Relaxation rate of a birth–death process with stimulated and spontaneous emission

A count n = 0, 1, 2, … rises by one at rate b(n) = 0.1n(n − 1) + 6(n + 1) (pairwise autocatalysis + stimulated and spontaneous emission) and falls by one at rate d(n) = 2n(n + 1) (recombination with an excess partner). Bound the generator's gap Δ, with no cut-off on n.

Bounds are rounded outwards (lower ones down, upper ones up), and the constant B in Hardy's inequality is rounded up. Percentages come from the printed bounds.

For any observable f, the differences f(n+1) − f(n) decay under a tridiagonal matrix whose row n is −d(n), a(n) = b(n) + d(n+1), −b(n+1). Constants drop out, so its lowest level is Δ. A positive trial vector with successive ratios v(n) gives Chen's Barta-type bound Δ ≥ inf κ(n), κ = a(n) − d(n)/v(n−1) − b(n+1)v(n).
With v = 1, κ = 3.8n − 2, and runs −2, 1.8, 5.6, 9.4, 13.2, 17, …. Its least value is at n = 0, and gives no bound.

From π(n+1)/π(n) = b(n)/d(n+1), the equilibrium π runs 0.155, 0.232, 0.232, 0.176, 0.108, 0.056, 0.025, 0.010, 0.0037, …, with median 2. Hardy's inequality gives Δ ≥ 1/(4B), where B is the largest product of a tail's probability and the resistance Σ1/(πb) between it and the median. From the unrounded π, the largest on each side are 0.1546 × 1.437 for n ≤ 0 and 0.2056 × 0.4680 for n ≥ 4. So Δ ≥ 1/(4 × 0.223) ≥ 1.12.

To force κ ≥ x, take p(n) = b(n+1)v(n) from the pivots p(n) = a(n) − x − b(n)d(n)/p(n−1):
n | b | d | a | p at x = 4.8, rounded down | at 4.9, up
0 | 6 | 0 | 10 | 5.2 | 5.1
1 | 12 | 4 | 24 | 9.96 | 9.69
2 | 18.2 | 12 | 42.2 | 15.4 | 14.8
3 | 24.6 | 24 | 64.6 | 21.4 | 19.9
4 | 31.2 | 40 | 91.2 | 28 | 23.6
5 | 38 | 60 | 122 | 35.7 | 20.5
6 | 45 | 84 | 157 | 46.3 | −32.2
7 | 52.2 | 112 | 196.2 | 65.1 | –
8 | 59.6 | 144 | 239.6 | – | –
As p(7) ≥ b(8), continue with v = 1. Then κ(8 + j) − 4.8 ≥ 3.8j + 23.6 ≥ 0, so Δ ≥ 4.8. The pivot −32.2 shows that a finite block has a level at or below 4.9, so Δ ≤ 4.9.

The same two tests, with x optimized:
pivots kept | tail v | Δ ≥ | Δ ≤ | width over the best upper bound | seconds
2 | 1 | 0.660 | 7.16 | 135% | 0.02
4 | 1 | 3.98 | 5.41 | 30% | 0.02
6 | 1 | 4.741 | 4.95 | 4.3% | 0.02
7 | 1 | 4.802 | 4.874 | 1.5% | 0.02
9 | 1 | 4.8264 | 4.8335 | 0.15% | 0.02
11 | 1 | 4.82821 | 4.82874 | 0.011% | 0.03
13 | 1 | 4.82832 | 4.82836 | <0.001% | 0.03

So 4.82832 ≤ Δ ≤ 4.82836, a width of under 0.001% of the upper bound. Hardy reaches 23% of that bound. The test function n has ⟨b⟩/Var n ≈ 19.80/2.815, about 1.46 times that bound (uncertified).